Choosing moments to bound the energy of [5]dendralene in the Hubbard model

The molecule is C₁₀H₁₂, with the SMILES C=CC(=C)C(=C)C(=C)C=C. Its 10 carbons, numbered in that order, have one π orbital each, and the nine bonds are 1–2–3–4, 5–6, 7–8, 9–10, 3–5, 5–7 and 7–9. The Hamiltonian is H = −t Σ hᵢⱼ + U Σ nᵢ↑nᵢ↓, where hᵢⱼ = Σσ (c†ᵢσ cⱼσ + h.c.) hops along a bond. Here t = 1 and U = 4, so energies are in units of t.

E₀ is the lowest energy of this finite lattice model with 10 π electrons. Which of 11 families of constraints raise a lower bound on it most cheaply?

Bounds are rounded outwards (lower ones down, upper ones up). Unless stated otherwise, gaps and percentages come from the printed numbers.

The Hückel levels are ±2.189, ±1.618, ±1, ±0.618 and ±0.457, so 10 free electrons close a shell below a gap of 0.914, at a total of −11.76. With the interaction, the best determinant found, which breaks spin symmetry with |n↑ − n↓| up to 0.88, gives E₀ ≤ −4.1669, and a Lanczos vector of spin 0 over 63,504 determinants gives E₀ ≤ −5.3048. Their difference, 1.1379, serves as the correlation energy.

A ground state makes the matrix ⟨A†B⟩ positive semidefinite for A, B in any list of operators, and has ⟨A†(Σnᵢ − 10)⟩ = 0, so the least ⟨H⟩ under these conditions is a lower bound. The first list has 1, cᵢσ, nᵢ, nᵢ↑nᵢ↓, cᵢ↑cᵢ↓, the spins Sᵢ and their adjoints. Averaging over spin rotations, particle–hole conjugation and the symmetry (1↔10, 2↔9, 3↔7, 4↔8) leaves 119 unknown moments, and the bound is −11.7637, which up to rounding is no better than dropping the interaction. No state has the optimal moments found. They make atom 3 empty, single and double with probabilities p₀ = 0.000, p₁ = 1.000 and p₂ = 0.000, for which Cauchy–Schwarz limits √(⟨h₂₃⟩² + ⟨h₃₄⟩² + ⟨h₃₅⟩²) to √(8p₁)(√p₀ + √p₂) = 0.00, yet they have √(0.825² + 1.650² + 0.756²) = 1.99.

At atom 3 the equations of motion are
  [c₃↑, H] = −c₂↑ − c₄↑ − c₅↑ + 4n₃↓c₃↑,
  [n₃↓c₃↑, H] = 4n₃↓c₃↑ − (n₃↓c₂↑ − S⁻₃c₂↓ + c†₂↓c₃↑c₃↓) − (n₃↓c₄↑ − S⁻₃c₄↓ + c†₄↓c₃↑c₃↓) − (n₃↓c₅↑ − S⁻₃c₅↓ + c†₅↓c₃↑c₃↓).
They suggest some of these 11 candidates, each taken together with adjoints, spin-rotated images and i ↔ j:
- Hubbard operators: nᵢ↓cᵢ↑ on the 10 atoms
- bond hops: c†ᵢσ cⱼσ′ on the 9 bonds
- bond pairs: cᵢσ cⱼσ′ on the 9 bonds
- spin-dressed electrons: Sᶻᵢcⱼ↑ + S⁻ᵢcⱼ↓ on the 9 bonds
- charge-dressed electrons: nᵢcⱼ↑ on the 9 bonds
- spin-3/2 operators: S⁺ᵢcⱼ↓ on the 9 bonds
- distant spin dressings: Sᶻᵢcₖ↑ + S⁻ᵢcₖ↓ on the 11 pairs i, k two bonds apart
- distant pairs: cᵢσ cₖσ′ on the 11 pairs i, k two bonds apart
- three-site operators: the spin-½ parts of c†cc, one factor per atom, on the 11 connected triples
- four-site density matrices: ρ ⪰ 0 on the 15 connected sets of four
- stationarity conditions: ⟨[H, A†B]⟩ = 0, true of any eigenstate, for A and B of the form cᵢ↑ or nᵢ↓cᵢ↑

Each round tries every candidate left. The table gives the share of the remaining gap that it closes, and in brackets the moments that it adds. Of those that close at least 2% and a third of the round's largest share, the best per added moment is kept. A row ends when its family is kept, and too large means over 3500 moments. We stop after six rounds. Figures for sets whose bounds aren't printed use unrounded values.

candidate | round 1 | round 2 | round 3 | round 4 | round 5 | round 6
Hubbard operators | 89% (33)
bond hops | 89% (110) | 11% (110) | 30% (104) | 0% (104) | 1% (93) | 5% (37)
bond pairs | 61% (40) | 0% (40) | 0% (34) | 0% (34) | 0% (34) | 4% (6)
spin-dressed electrons | 0% (72) | 61% (103)
charge-dressed electrons | 72% (72) | 20% (103) | 10% (153) | 7% (153) | 7% (206) | 25% (319)
spin-3/2 operators | 0% (47) | 0% (42) | 45% (25)
distant spin dressings | 0% (97) | 34% (141) | 65% (218) | 37% (206)
distant pairs | 0% (116) | 0% (105) | 24% (105) | 0% (105) | 0% (95) | 1% (57)
three-site operators | 0% (479) | 17% (589) | 63% (788) | 33% (782) | 27% (975)
four-site density matrices | 99% (3004) | 91% (2982) | 83% (2918) | 69% (2906) | 60% (2821) | too large
stationarity conditions | 0% (42) | 0% (30) | 1% (30) | 1% (30) | 1% (30) | 16% (24)

round | added | moments | largest block | seconds for the kept set | E₀ ≥ | gap/correlation energy
1 | Hubbard operators | 152 | 12 | 0.06 | −5.9957 | 61%
2 | spin-dressed electrons | 255 | 22 | 0.1 | −5.5731 | 24%
3 | spin-3/2 operators | 280 | 22 | 0.1 | −5.4537 | 13%
4 | distant spin dressings | 486 | 33 | 0.3 | −5.3984 | 8.2%
5 | three-site operators | 1461 | 66 | 4.6 | −5.3734 | 6.0%
6 | stationarity conditions | 1485 | 66 | 5.0 | −5.3621 | 5.0%

The spin-dressed electrons work together with the Hubbard operators: they raise the bound by under 0.001 in round 1, but by 0.4226 in round 2. Once the Hubbard operators are in, the gain from four-site density matrices falls from 6.400 to 0.632. Leaving one family out of the final set multiplies its gap by 94 (Hubbard operators), 6.1 (spin-dressed electrons), 1.00 (spin-3/2 operators), 1.54 (distant spin dressings), 1.62 (three-site operators) and 1.20 (stationarity conditions).

Here are some uncertified moments of the optima found, beside the symmetry-averaged trial state's. Spin correlations are left out where the energy needn't fix them yet.

moment | round 1 | round 2 | round 6 | trial state
⟨n₁↑n₁↓⟩ | 0.062 | 0.068 | 0.070 | 0.074
⟨n₂↑n₂↓⟩ | 0.093 | 0.096 | 0.095 | 0.097
⟨n₃↑n₃↓⟩ | 0.110 | 0.114 | 0.115 | 0.116
⟨n₄↑n₄↓⟩ | 0.052 | 0.063 | 0.068 | 0.072
⟨n₅↑n₅↓⟩ | 0.108 | 0.113 | 0.115 | 0.116
⟨h₁₂⟩ | 1.254 | 1.275 | 1.292 | 1.323
⟨h₂₃⟩ | 0.863 | 0.763 | 0.683 | 0.657
⟨h₃₄⟩ | 1.116 | 1.157 | 1.192 | 1.235
⟨h₃₅⟩ | 0.786 | 0.729 | 0.675 | 0.631
⟨h₅₆⟩ | 1.139 | 1.161 | 1.197 | 1.243
⟨S₁·S₂⟩ | – | −0.543 | −0.550 | −0.557
⟨S₂·S₃⟩ | – | −0.250 | −0.161 | −0.142
⟨S₃·S₄⟩ | – | −0.467 | −0.470 | −0.487
⟨S₃·S₅⟩ | – | −0.238 | −0.144 | −0.124

The mean occupations per one-electron orbital, each rounded on its own, are:

level | round 1 | round 2 | round 6 | trial state
−2.189 | 1.910 | 1.859 | 1.845 | 1.839
−1.618 | 1.851 | 1.813 | 1.792 | 1.790
−1.000 | 1.707 | 1.717 | 1.706 | 1.711
−0.618 | 1.526 | 1.592 | 1.598 | 1.621
−0.457 | 1.415 | 1.492 | 1.510 | 1.561
0.457 | 0.584 | 0.508 | 0.490 | 0.439
0.618 | 0.474 | 0.408 | 0.402 | 0.379
1.000 | 0.293 | 0.283 | 0.294 | 0.289
1.618 | 0.149 | 0.187 | 0.208 | 0.210
2.189 | 0.090 | 0.141 | 0.154 | 0.161

With the multipliers checked in interval arithmetic, the families kept give −5.3621 ≤ E₀ ≤ −5.3048. For other values of U, here is the bracket with the first list and Hubbard operators, and the share of it that one more family closes. Families that would need 1800 moments or more in the original model are left out.

U | 1 | 2 | 8 | 16
E₀ ≤ | −9.509 | −7.724 | −3.044 | −1.587
E₀ ≥ | −9.618 | −8.059 | −3.837 | −2.143
bond hops | 0% | 3% | 10% | 6%
bond pairs | 0% | 0% | 0% | 0%
spin-dressed electrons | 67% | 64% | 62% | 64%
charge-dressed electrons | 31% | 24% | 21% | 18%
spin-3/2 operators | 0% | 0% | 0% | 0%
distant spin dressings | 41% | 40% | 24% | 12%
distant pairs | 0% | 0% | 0% | 0%
three-site operators | 23% | 20% | 12% | 6%
stationarity conditions | 0% | 0% | 0% | 0%